Exactly solvable pieces for the spin-1/2 Heisenberg model on the kagome lattice with fully connected hexagons, J = (1, 2/3, 1)

Spins 1/2 sit on the infinite kagome lattice with fully connected hexagons. Its 2D cell has three sites (A1 to A3), and A2(0,−1) is A2 shifted by (0,−1) cells. Each cell's 15 bonds form three symmetry classes:
class 1, J₁ = 1: A1–A2, A1–A2(0,−1), A1–A3, A1–A3(1,−1), A2–A3, A2–A3(1,0) (making a connected net)
class 2, J₂ = 2/3: A1–A2(−1,0), A1–A2(1,−1), A1–A3(1,0), A1–A3(0,−1), A2–A3(0,1), A2–A3(1,−1) (second neighbours, making separate nets)
class 3, J₃ = 1: A1–A1(1,0), A2–A2(1,−1), A3–A3(0,1) (diameters of the hexagons, making chains)
H = Σ J Sᵢ·Sⱼ counts each bond once, with ħ = 1. Bound the ground-state energy per site, e.

Decimal bounds are rounded outwards (lower ones down, upper ones up). Gaps and percentages come from the printed numbers.

Let cₖ be the mean of ⟨S·S⟩ over class k. The classes have 2, 2 and 1 bonds per site, so e = 2c₁ + (4/3)c₂ + c₃. An operator inequality on a small piece, averaged over its symmetry copies, constrains c₁, c₂ and c₃ in any state. Minimizing e under such constraints gives a lower bound. A piece's sites are numbered as listed, and a sum of spins shares its letter with its quantum number.

Single bonds allow −3/4 ≤ c₁, c₂, c₃ ≤ 1/4, so e ≥ −13/4, with the optimum c = (−3/4, −3/4, −3/4).

Stars.
(a) On the six-arm star {A1, A2, A3, A1(1,0), A1(−1,0), A2(0,−1), A3(1,−1)}, K = S₂+…+S₇ and T = S₁+K give S₁·K = (1/2)T(T+1) − (1/2)K(K+1) − 3/8, with minimum −2 at (K, T) = (3, 5/2) (next −3/2 at (2, 3/2), then −1 at (1, 1/2)). Its bonds 1–2, 1–3, 1–6, 1–7 (class 1) and 1–4, 1–5 (class 3) give 4c₁ + 2c₃ ≥ −2, which the last optimum's −9/2 violates.
(b) On the ten-arm star {A1, A2, A3, A1(1,0), A1(−1,0), A2(−1,0), A2(0,−1), A3(1,0), A3(0,−1), A2(1,−1), A3(1,−1)}, K = S₂+…+S₁₁ and T = S₁+K give S₁·K = (1/2)T(T+1) − (1/2)K(K+1) − 3/8, with minimum −3 at (K, T) = (5, 9/2) (next −5/2 at (4, 7/2), then −2 at (3, 5/2)). Its bonds 1–2, 1–3, 1–7, 1–11 (class 1), 1–6, 1–8, 1–9, 1–10 (class 2) and 1–4, 1–5 (class 3) give 4c₁ + 4c₂ + 2c₃ ≥ −3, which the last optimum's −15/2 violates.
By (a) and (b), e = (1/6)(4c₁ + 2c₃) + (1/3)(4c₁ + 4c₂ + 2c₃) ≥ −1/3 − 1 = −4/3, now at c = (−3/8, −1/4, −1/4).

Simplices.
(c) On the triangle {A1, A2, A3}, T = S₁+S₂+S₃ gives S₁·S₂ + S₁·S₃ + S₂·S₃ = (1/2)T(T+1) − 9/8, with minimum −3/4 at T = 1/2 (next 3/4 at 3/2). Its three bonds of class 1 give 3c₁ ≥ −3/4, which the last optimum's −9/8 violates.
(d) On the 5-site simplex {A1, A3, A1(−1,0), A2(−1,0), A3(0,−1)}, T = S₁+…+S₅ gives (the sum of all pairs' products among S₁, S₂, S₃, S₄, S₅) = (1/2)T(T+1) − 15/8, with minimum −3/2 at T = 1/2 (next 0 at 3/2, then 5/2 at 5/2). Its bonds 1–2, 2–4, 3–4, 3–5 (class 1), 1–4, 1–5, 2–3, 4–5 (class 2) and 1–3, 2–5 (class 3) give 4c₁ + 4c₂ + 2c₃ ≥ −3/2, which the last optimum's −3 violates.
The new optimum also rests on a piece of an earlier kind.
(e) On the two-arm star {A1, A1(1,0), A1(−1,0)}, K = S₂+S₃ and T = S₁+K give S₁·K = (1/2)T(T+1) − (1/2)K(K+1) − 3/8, with minimum −1 at (K, T) = (1, 1/2) (next 0 at (0, 1/2), then 1/2 at (1, 3/2)). Its two bonds of class 3 give 2c₃ ≥ −1, which the last optimum's −1/2 satisfies.
By (e), (c) and (d), e = (1/6)(2c₃) + (2/9)(3c₁) + (1/3)(4c₁ + 4c₂ + 2c₃) ≥ −1/6 − 1/6 − 1/2 = −5/6, now at c = (−1/4, 1/8, −1/2).

Complete multipartite pieces gain nothing, as c = (−1/4, 1/8, −1/2) still satisfies all 21 inequalities kept for these pieces, which aren't listed here.

Pieces with weighted inner bonds.
(f) On the 7-site piece {A1, A2, A1(1,0), A3(1,−1), A3, A1(−1,0), A2(0,−1)}, K = S₂+S₃+S₄, L = S₅+S₆+S₇, M = K+L and T = S₁+M give 3S₁·M + S₅·S₆ + S₅·S₇ + S₆·S₇ + S₂·S₃ + S₂·S₄ + S₃·S₄ = (3/2)T(T+1) − (3/2)M(M+1) + (1/2)L(L+1) + (1/2)K(K+1) − 27/8, with minimum −9/2 at (K, L, M, T) = (1/2, 1/2, 1, 1/2), (1/2, 3/2, 2, 3/2) and (3/2, 3/2, 3, 5/2) (next −3 at (1/2, 3/2, 1, 1/2) and (3/2, 3/2, 2, 3/2)), up to swapping like groups of sites. Its four class-1, six class-2 and two class-3 bonds, counted with their weights, give 12c₁ + 6c₂ + 6c₃ ≥ −9/2, which the last optimum's −21/4 violates.
By (d) and (f), e = (1/6)(4c₁ + 4c₂ + 2c₃) + (1/9)(12c₁ + 6c₂ + 6c₃) ≥ −1/4 − 1/2 = −3/4, now at c = (−3/20, 0, −9/20).

Trial states give upper bounds.
Point the spins in a plane, with A1 at 0°, A2 at 70°, A3 at 145°, and turn them by 70° and 285° per cell along the two axes. Then c₁ = (1/12)cos 70° + (1/24)cos 75° + (1/8)cos 145°, c₂ = (1/12)cos 0° + (1/12)cos 140° + (1/12)cos 145° and c₃ = (1/12)cos 70° + (1/12)cos 75° + (1/12)cos 145°, so e ≤ −0.2094.
Or isolate the bond {A1, A2(0,−1)} and the tetrahedron {A2, A3(0,1), A3, A1(0,1)}, repeated by (1,0) and (1,−2). Rotation-averaged ground states make all other bonds vanish. On {A2, A3(0,1), A3, A1(0,1)}, K = S₁+S₂, L = S₃+S₄ and T = K+L give K·L + (2/3)S₃·S₄ + (2/3)S₁·S₂ = (1/2)T(T+1) − (1/6)L(L+1) − (1/6)K(K+1) − 1, with minimum −5/3 at (K, L, T) = (1, 1, 0). So e ≤ (−3/4 − 5/3)/6 = −29/72 < −0.4027.

Each row keeps the pieces above it, except in the last column. Gaps run from the exact fractions above to the −29/72 of the product of pieces, relative to its magnitude.
pieces added | inequalities kept for these pieces (the strongest for each left side) | e ≥ | gap | e ≥ from these and single bonds
single bonds | 6 | −3.2500 | 707% | −3.2500
stars | 21 | −1.3334 | 231% | −1.3334
simplices | 7 | −0.8334 | 107% | −0.9167
complete multipartite pieces | 21 | −0.8334 | 107% | −0.9167
pieces with weighted inner bonds | 378 | −0.7500 | 86% | −0.7500
The last column also rests on:
  4c₁ + 3c₂ + 2c₃ ≥ −7/4, from equal weights on the triangular bipyramid {A1, A2, A1(1,0), A3(1,0), A2(1,−1)}
  8c₁ + 8c₂ + 4c₃ ≥ −3, from weights 2 (3–4, 3–5, 3–6, 4–5, 4–6, 5–6) and 1 (1–3, 1–4, 1–5, 1–6, 2–3, 2–4, 2–5, 2–6) on the 6-site piece {A1, A2, A1(1,0), A3(1,0), A2(1,−1), A3(1,−1)}
  for simplices, e = (1/3)c₃ + (2/9)(3c₁) + (1/3)(4c₁ + 4c₂ + 2c₃) ≥ −1/4 − 1/6 − 1/2 = −11/12
  for complete multipartite pieces, e = (1/6)(−c₂) + (1/2)(4c₁ + 3c₂ + 2c₃) ≥ −1/24 − 7/8 = −11/12
  for pieces with weighted inner bonds, e = (1/12)(8c₁ + 8c₂ + 4c₃) + (1/9)(12c₁ + 6c₂ + 6c₃) ≥ −1/4 − 1/2 = −3/4
Of the inequalities kept in all rows together, 419 aren't printed above, as no bound in the table needs them.

So −0.7500 ≤ e ≤ −0.4027. With e ≤ −29/72, single bonds and the lettered inequalities force c₁ ≥ −0.250; c₂ ≥ −0.521; c₃ ≥ −0.500.

Varying J₃ alone also uses:
  4c₁ + 4c₂ + 7c₃ ≥ −15/4, from weights 3 (1–2, 1–3, 1–4, 1–5) and 1 (3–4, 3–5, 4–5) on the 5-site piece {A1, A1(−1,0), A2, A1(1,0), A2(1,−1)}
  9c₁ + 2c₂ + 4c₃ ≥ −13/4, from weights 2 (1–2, 1–3, 1–4, 1–5, 1–6, 1–7) and 1 (2–3, 4–5, 6–7) on the three-triangle windmill {A1, A2, A1(1,0), A3, A1(−1,0), A2(0,−1), A3(1,−1)}
  15c₁ + 10c₂ + 5c₃ ≥ −9/2, from weights 4 (1–2), 2 (1–3, 1–4, 1–5, 1–6, 1–7, 2–3, 2–4, 2–5, 2–6, 2–7) and 1 (4–5, 4–6, 4–7, 5–6, 5–7, 6–7) on the 7-site piece {A1, A2, A3, A1(1,0), A3(1,0), A2(1,−1), A3(1,−1)}
  12c₁ + 8c₂ ≥ −4, from weights 2 (1–2, 1–3, 1–4, 1–5, 1–6, 1–7, 1–8, 1–9) and 1 (2–3, 4–5, 6–7, 8–9) on the four-triangle windmill {A1, A2, A3(1,0), A3, A2(−1,0), A2(0,−1), A3(0,−1), A2(1,−1), A3(1,−1)}
The bound is then a broken line:
J₃ | optimal c | e ≥
0 to 2/3 | (−1/4, −1/8, 1/10) | −2/3 + (1/10)J₃
2/3 to 11/6 | (−3/20, 0, −9/20) | −3/10 − (9/20)J₃
11/6 to 2 | (−15/92, 1/23, −43/92) | −37/138 − (43/92)J₃